Stark shift of 2-cyanoaniline at 15 kV/cm

Treat 2-cyanoaniline (SMILES N#Cc1ccccc1N) as a rigid rotor with principal axes a, b and c, ignoring nuclear spin and any torsion or inversion (whose tunnelling can average away a component of a real dipole). Its calculated dipole (B3LYP/def2-SVPD) is 3.64 D along the a axis, 2.25 D along the b axis and 0.41 D along the c axis. With no angular momentum about the field, a state is a function of the field's direction n = (x, y, z) in the frame (a, b, c). In GHz, with its rounded rotational constants, a coupling of 0.5034 per D·kV/cm and L = −i n×∇ on the unit sphere,

H = 2.98 L_x² + 1.5 L_y² + 0.998 L_z² − 27.5x − 17y − 3.1z.

Bound its lowest eigenvalue E, and how well 15 kV/cm orients the dipole. All claims are about this model, not about experiment.

Bounds, including derived ones and any figure marked "at least", are rounded outwards (lower ones down, upper ones up), and the field term's minimum is rounded down. Gaps and percentages come from the printed bounds.

The field term alone gives E ≥ −32.4787. To use the kinetic energy, take Barta's bound E ≥ min Hψ/ψ with ψ = exp(k·n). The linear part of this local energy is (2.498k_x − 27.5)x + (3.978k_y − 17)y + (4.48k_z − 3.1)z, and the rest is −2.98(n×k)_x² − 1.5(n×k)_y² − 0.998(n×k)_z². Cancelling the linear part, with k ≈ (11, 4.27, 0.692), proves E ≥ −238, worse than before. The better choice k = (2.45, 1.3, 0.23) has

Hψ/ψ ≈ −21.38x − 11.829y − 2.07z − 1.766x² + 6.357xy + 1.691xz − 6.148y² + 1.782yz − 14.04z².

Add 14.18(x² + y² + z² − 1), which is zero, and complete the squares:

12.41(x + 0.2561y + 0.06809z − 0.8611)² + 7.218(y + 0.09346z − 0.4402)² + 0.01945(z − 0.5144)² − 24.789.

Done in exact fractions, this gives E ≥ −24.79.

From above, k = (3, 1.6, 0.3) has |⟨n⟩| = coth 2|k| − 1/(2|k|) = 0.8535127, with |k| = 3.413210, and energy (0.8535127/3.413210)(1.249·3² + 1.989·1.6² + 2.24·0.3² − 27.5·3 − 17·1.6 − 3.1·0.3). Hence E ≤ −23.529.

For a convergent ladder, keep the spherical harmonics up to J, and within the rest replace the field term by its minimum, about −32.4787. That lowers H and leaves only shell J + 1 coupled; higher shells lie above 0.998(J + 2)(J + 3) − 32.4787. At J = 0 the coupled levels solve E = −27.5²/[3(−29.98 − E)] − 17²/[3(−28.50 − E)] − 3.1²/[3(−28.00 − E)], and the bound is the least of all these.

J | lower | Ritz (upper) | gap/|E| | time
0 | −39 | 0 | 165% | 6 ms
1 | −35 | −17 | 76% | 5 ms
2 | −28.6 | −22.1 | 28% | 7 ms
3 | −24.25 | −23.34 | 3.9% | 7 ms
4 | −23.625 | −23.566 | 0.25% | 9 ms
5 | −23.5931 | −23.5901 | 0.013% | 9 ms
6 | −23.59183 | −23.59171 | 0.00051% | 10 ms
7 | −23.591789 | −23.591785 | 1.7×10⁻⁵% | 10 ms
8 | −23.591788 | −23.591787 | 4.2×10⁻⁶% | 20 ms

So the exponentials miss E by 5.1% from below and 0.27% from above, and the ladder passes them at J = 3 and J = 4. Second-order perturbation theory, −(27.5²/2.498 + 17²/3.978 + 3.1²/4.48)/3 = −126, is too low by at least 100. Harmonic libration about the field, with quanta 8.091 and 11.15, gives half their sum less 32.4787, or −22.86, too high by at least 0.73. Taken alone, the dipole along a gives [−19.866, −19.865], the dipole along b gives [−9.9064, −9.9063] and the dipole along c gives [−0.64902, −0.64901]; their sum is too low by at least 6.8.

E is concave in the field, and its slope against the relative field is −√(27.5² + 17² + 3.1²)⟨cos⟩, for the angle between dipole and field. At 14.85 and 15.15 kV/cm it is at least −23.31537 and −23.86846, against at most −23.59178 midway. So (−23.31537 + 23.59178)/0.01 ≤ √(27.5² + 17² + 3.1²)⟨cos⟩ ≤ (−23.59178 + 23.86846)/0.01, and for 2-cyanoaniline ⟨cos⟩ lies in [0.85105, 0.85189]. The last Ritz state has ⟨n⟩ = (0.749, 0.403, 0.069), uncertified, for a dipole along (0.847, 0.523, 0.095). The next eigenvalue of this H, 2.498 above E without a field, lies in [−14.39982, −14.39981] by the last row's matrices, which is 9.19196 to 9.19198 above it.

Gaps and ratios use the printed bounds unless stated. Intermediate decimals and uncertified values are each rounded from full precision. The comparisons with E use the table's best bounds, which are tighter than the worked exponentials'.